Levels of a harmonic trap with a Gaussian plug, bounded by its classical partition function

In the continuum in three dimensions, H = −½∇² + V(r) (ħ = 1, unit mass), with V(r) = r²/2 + 20e^(−2r²). Bound the lowest level E for ℓ = 0, 1, 2, 3, 4, 6 and 10, from integrals of the Boltzmann factor e^(−tV). Errors, in brackets, are relative to the kinetic energy.

Bounds are rounded outwards (lower ones down, upper ones up). Errors come from the printed numbers, unless stated otherwise.

Dividing out r^ℓ makes each of these levels a ground state in D = 3 + 2ℓ dimensions. There the classical partition function is Z = cJ/(0.5t)^(D/2), with J = ∫r^(D−1) e^(−tV) dr and c = 2^(1−D)/Γ(D/2). Golden–Thompson gives e^(−tE) ≤ Z for every t (Symanzik's bound). One can instead bound the kinetic energy by the density's entropy (log-Sobolev), and then use Gibbs' variational principle. That raises the bound to E ≥ (D ln(e/2) − ln Z)/t, which is exact for an oscillator. For comparison, Hardy's inequality gives E ≥ min[V + 0.125(D − 2)²/r²]. From above, ψ = e^(−tV/2) has the energy ⟨V⟩ + 0.125t²⟨V′²⟩, where V′ = r − 80r e^(−2r²). Integrals are enclosed in interval arithmetic, and errors are measured from the middle of a validated node count's interval.

For ℓ = 0, D = 3, c = 1/(2√π) and 2.7084 < E < 2.7085, with a kinetic energy near 0.643.
- Hardy's inequality gives the minimum of V + 0.125/r², at r ≈ 1.5, so E ≥ 1.402 (203%).
- Symanzik, at t = 3.8: J ≈ 0.006602 and ln Z ≈ −7.249, so E ≥ 1.907 (125%).
- Log-Sobolev, at t = 2.6: J ≈ 0.042746, so tE is at least about 0.9206 + 4.8115, and E ≥ 2.204 (78%). Numerically, Gibbs' step causes 41% of the unrounded error.
- The trial state, at t = 1.1: ⟨V⟩ ≈ 2.1472 and ⟨V′²⟩ ≈ 5.23310, so E ≤ 2.939 (36%).

The log-Sobolev bound in the other sectors:
ℓ | c | t | J | ln Z | lower
1 | 1/(12√π) | 2.3 | 0.20248 | −5.0038 | 2.842 (25%)
2 | 1/(120√π) | 2.2 | 0.8157 | −5.897 | 3.65 (7.3%)
3 | 1/(1680√π) | 2.1 | 4.0071 | −6.8304 | 4.567 (1.9%)
4 | 1/(30240√π) | 2.03 | 22.761 | −7.8461 | 5.527 (0.50%)
6 | 1/(17297280√π) | 2 | 928.0672 | −10.405321 | 7.50405 (0.026%)
10 | 1/(28158588057600√π) | 2 | 5948971.29 | −15.94250958 | 11.5000622 (0.000047%)

The other two lower bounds, the trial state's upper bound, and the true level with its uncertified kinetic energy:
ℓ | Hardy | Symanzik | trial state | E between | ⟨T⟩
1 | 1.83 (127%) | 2.301 (79%) | 3.330 (24%) | 3.0926 and 3.0927 | 0.998
2 | 2.58 (77%) | 2.82 (61%) | 3.94 (12%) | 3.762 and 3.763 | 1.54
3 | 3.51 (52%) | 3.44 (55%) | 4.71 (4.9%) | 4.6067 and 4.6068 | 2.12
4 | 4.50 (39%) | 4.11 (53%) | 5.590 (1.9%) | 5.5403 and 5.5404 | 2.68
6 | 6.50 (27%) | 5.53 (53%) | 7.5118 (0.18%) | 7.505032 and 7.505033 | 3.74
10 | 10.50 (17%) | 8.46 (53%) | 11.500105 (0.00070%) | 11.50006492 and 11.50006494 | 5.75

Hardy beats Symanzik for ℓ = 3, 4, 6 and 10, but never beats log-Sobolev here.